Two proposed lower bounds for three attracting masses, 1, 2 and 5

In the 3D continuum (ħ = 1), three particles with masses 1, 2 and 5 have
H = p₁²/2 + p₂²/4 + p₃²/10 − 5/r₁₂ − 3/r₁₃ − 2/r₂₃.
E is the bottom of the spectrum at zero total momentum.
Test these claims.
(a) Pair 12 has at least −25/3, and particle 3, with reduced mass 15/8, is bound best when the pair is one point, so E ≥ −25/3 − (15/8)·5²/2.
(b) With reduced masses 2/3, 5/6 and 10/7, no pair can lie below its own ground state, so E ≥ −25/3 − 15/4 − 20/7.

Final and intermediate bounds are rounded outwards (lower ones down, upper ones up), with their coefficients rounded in the safe direction. Gaps come from the printed bounds.

1. A trial state. Any state's mean energy bounds E from above. Put r₁₂ = x + y, r₁₃ = x + z, r₂₃ = y + z, with volume r₁₂r₁₃r₂₃ dx dy dz. For the weight exp(−αx − βy − γz), let Π = αβγ. In units of 1/Π³, the overlap (the integral of 1) is 2(α + β + γ)(αβ + αγ + βγ) − 4Π, and the integral of 1/r₁₂ is 2α²β² + (α + β + γ)Π. By parts, ψ = e^(−F) has ⟨p²⟩ = ⟨∇²F⟩/2. Take ψ = exp(−3r₁₂/2 − 3r₁₃/2 − 2r₂₃).
ψ² has (α, β, γ) = (6, 7, 7), Π = 294 and overlap 2·20·133 − 4·294 = 4144. 1/r₁₂ gives 2·42² + 5880 = 9408, 1/r₁₃ gives 2·42² + 5880 = 9408 and 1/r₂₃ gives 2·49² + 5880 = 10682.
Then p₁² gives (3/2)·9408 + (3/2)·9408 = 28224, p₂² gives (3/2)·9408 + 2·10682 = 35476 and p₃² gives (3/2)·9408 + 2·10682 = 35476. The kinetic energy is (1/2)·28224 + (1/4)·35476 + 0.1·35476 = 26528.6 and the net attraction is 5·9408 + 3·9408 + 2·10682 = 96628.
Multiplying the exponents by λ gives ⟨H⟩ ≤ 6.4017λ² − 23.317λ. At λ ≈ 1.821, E ≤ −23.317²/(4·6.4017) ≤ −21.23.

2. A bound that holds. Each of these momenta is conjugate to its pair's separation, and is squared using p₁ + p₂ + p₃ = 0:
k₁₂ = 0.6p₁ − 0.4p₂, k₁₂² = 0.6p₁² + 0.4p₂² − 0.24p₃²
k₁₃ = 0.6p₁ − 0.4p₃, k₁₃² = 0.6p₁² − 0.24p₂² + 0.4p₃²
k₂₃ = p₂/2 − p₃/2, k₂₃² = −p₁²/4 + p₂²/2 + p₃²/2
The kinetic energy is at least 0.575k₁₂² + 0.341k₁₃² + 0.203k₂₃², term by term:
p₁²: 0.6·0.575 + 0.6·0.341 − (1/4)·0.203 ≤ 1/2
p₂²: 0.4·0.575 − 0.24·0.341 + (1/2)·0.203 ≤ 1/4
p₃²: −0.24·0.575 + 0.4·0.341 + (1/2)·0.203 ≤ 0.1
As ak² − g/r ≥ −g²/(4a), E ≥ −(25/0.575 + 9/0.341 + 4/0.203)/4 ≥ −22.40.

3. The claims.
(a) comes to −31.78 (rounded down), and is sound. In Jacobi coordinates the kinetic energy has no cross term, and at fixed r₁₂ the outer part can be shared as 3 : 2 between two atoms.
(b) comes to −14.95 (rounded down), and is false: the trial state lies at least 6.28 below it. At zero total momentum the pairs' kinetic energies add up to the total only with the weights (mᵢ + mⱼ)/8, which are 3/8, 3/4 and 7/8.

Result: −22.40 ≤ E ≤ −21.23. Relative to the trial state's total binding, 21.23, the gaps are 5.5% (shared kinetic energy) and 49.7% (claim (a)).